Ground-state bootstrap of two capacitively coupled Josephson junctions

Superconducting islands 1 and 2 and the ground, 0, are joined by the junctions 1–0 (area 0.5) and 2–0. A junction of the default area, 1, has capacitance C and Josephson energy 4, in units of e²/2C. A further capacitance 2C joins 1–2. H = 4nᵀc⁻¹n + V, where c is the capacitance matrix in units of C, nⱼ = −i ∂/∂φⱼ counts Cooper pairs, with no cut-off, and
  V = −2 cos φ₁ − 4 cos φ₂.
Bound the ground energy E₀ on both sides.

Bounds, including derived ones, are rounded outwards (lower ones down, upper ones up). Gaps and growth factors come from the printed numbers.

Here c = [2.5, −2; −2, 3], so the charging energy is (24n₁² + 32n₁n₂ + 20n₂²)/7. The ground state is invariant under (φ₁, φ₂) → (−φ₁, −φ₂). For an angle θ, write i[H, θ] = 2κm with [θ, m] = i, and V′ = i[m, V]. The stationarity of m sin tθ is the recursion 2κt⟨m cos tθ m⟩ = ⟨V′ sin tθ⟩ − ½κt³⟨cos tθ⟩. For instance, at t = 1:
  θ = φ₁: κ = 24/7, m = (3n₁ + 2n₂)/3, V′ = (6 sin φ₁ + 8 sin φ₂)/3
    ⟨m cos θ m⟩ = (21 − 36⟨cos φ₁⟩ − 21⟨cos 2φ₁⟩ − 28⟨cos(φ₁ + φ₂)⟩ + 28⟨cos(φ₁ − φ₂)⟩)/144
  θ = φ₂: κ = 20/7, m = 0.8n₁ + n₂, V′ = 1.6 sin φ₁ + 4 sin φ₂
    ⟨m cos θ m⟩ = 0.35 − 0.25⟨cos φ₂⟩ − 0.14⟨cos(φ₁ + φ₂)⟩ + 0.14⟨cos(φ₁ − φ₂)⟩ − 0.35⟨cos 2φ₂⟩

For a real periodic F, H is the local energy ε = (H exp F)/exp F plus a positive form in the operators ∂ⱼ − ∂ⱼF. Take
  F = 0.3 cos φ₁ + 0.6 cos φ₂
  ∂₁F = −0.3 sin φ₁
  ∂₂F = −0.6 sin φ₂
  ε = (−117 − 170 cos φ₁ − 400 cos φ₂ + 27 cos 2φ₁ + 72 cos(φ₁ + φ₂) − 72 cos(φ₁ − φ₂) + 90 cos 2φ₂)/175
A sum of squares proves ε ≥ −3.4, so E₀ ≥ −3.4. With more harmonics,
  F = 0.39 cos φ₁ + 0.83 cos φ₂ − 0.02 cos 2φ₁ − 0.02 cos(φ₁ + φ₂) + 0.26 cos(φ₁ − φ₂) − 0.04 cos 2φ₂
  ε = (−46091 − 22656 cos φ₁ − 52856 cos φ₂ − 578 cos 2φ₁ + 19128 cos(φ₁ + φ₂) − 10744 cos(φ₁ − φ₂) + 18549 cos 2φ₂ − 1872 cos 3φ₁ − 4216 cos(2φ₁ + φ₂) + 6712 cos(2φ₁ − φ₂) − 5484 cos(φ₁ + 2φ₂) + 6812 cos(φ₁ − 2φ₂) − 6640 cos 3φ₂ + 96 cos 4φ₁ + 160 cos(3φ₁ + φ₂) − 416 cos(3φ₁ − φ₂) + 332 cos(2φ₁ + 2φ₂) + 1772 cos(2φ₁ − 2φ₂) + 288 cos(φ₁ + 3φ₂) − 416 cos(φ₁ − 3φ₂) + 320 cos 4φ₂)/35000
Now ε ≥ −2.81, so E₀ ≥ −2.81.

At level L, an operator O combines products of up to L of V's exponentials, and of up to L − 1 with one nⱼ. Every state has ⟨O†O⟩ ≥ 0, and the ground state is stationary and has ⟨O†[H, O]⟩ ≥ 0 too. The least and greatest ⟨H⟩ that they allow bound E₀, by exactly checked semidefinite duals. The gap is from the lower bound to the best trial energy, relative to the energy gained from V, −E₀ ≈ 2.51.

L | operators | lower, from ⟨O†O⟩ alone | lower | upper | gap | seconds
1 | 7 | −3.02 | −2.87 | none | 0.15 | 0.06
2 | 23 | −2.569 | −2.524 | −0.86 | 0.0073 | 0.2
3 | 51 | −2.520 | −2.50589 | −2.17 | 8.9×10⁻⁵ | 1
4 | 91 | −2.5090 | −2.5056685 | −2.32 | 8.8×10⁻⁷ | 10

Trial states give E₀ ≤ −2.34 (a product state) and E₀ ≤ −2.5056663 (all |nⱼ| ≤ 15). The bootstrap's upper bound can't pass about −2.438, the ground energy with n shifted by (0.5, 0), whose commutators are the same. With constraints left out at level 3:

restriction | lower | distance from the best trial energy grows by
only multiples of one term's angle | −2.518 | ×55
⟨O†[H, O]⟩ ≥ 0 only at level 2, stationarity kept | −2.5102 | ×20
no product of three exponentials | −2.5071 | ×6.4
no new operator uses φ₁ | −2.518 | ×55
no new operator uses φ₂ | −2.519 | ×60

The constraints bound other means too. The last two columns are uncertified.

mean of | certified at level 3, with ⟨H⟩ ≤ the trial energy | an optimum of ⟨O†O⟩ ≥ 0 at level 1 | product state
cos φ₁ | [0.5528, 0.5595] | 0.61 | 0.46
cos φ₂ | [0.7051, 0.7082] | 0.72 | 0.69
n₁² | [0.2253, 0.2333] | 0.18 | 0.12
n₁n₂ | [−0.1203, −0.1148] | −0.10 | 0 within 10⁻⁴
n₂² | [0.4111, 0.4180] | 0.32 | 0.32

O = −sin φ₁ + 0.9 sin φ₂ has zero mean, ⟨O[H, O]⟩ ≤ 1.671 and ⟨O²⟩ ≥ 0.483, so E₁ − E₀ ≤ 3.460 (diagonalization gives 1.916). Second-order perturbation theory gives −3.383, which is provably too low. The harmonic approximation min V + ½Σω, with min V ≈ −6 and ω ≈ 2.14, 5.66, gives −2.1, which is provably too high.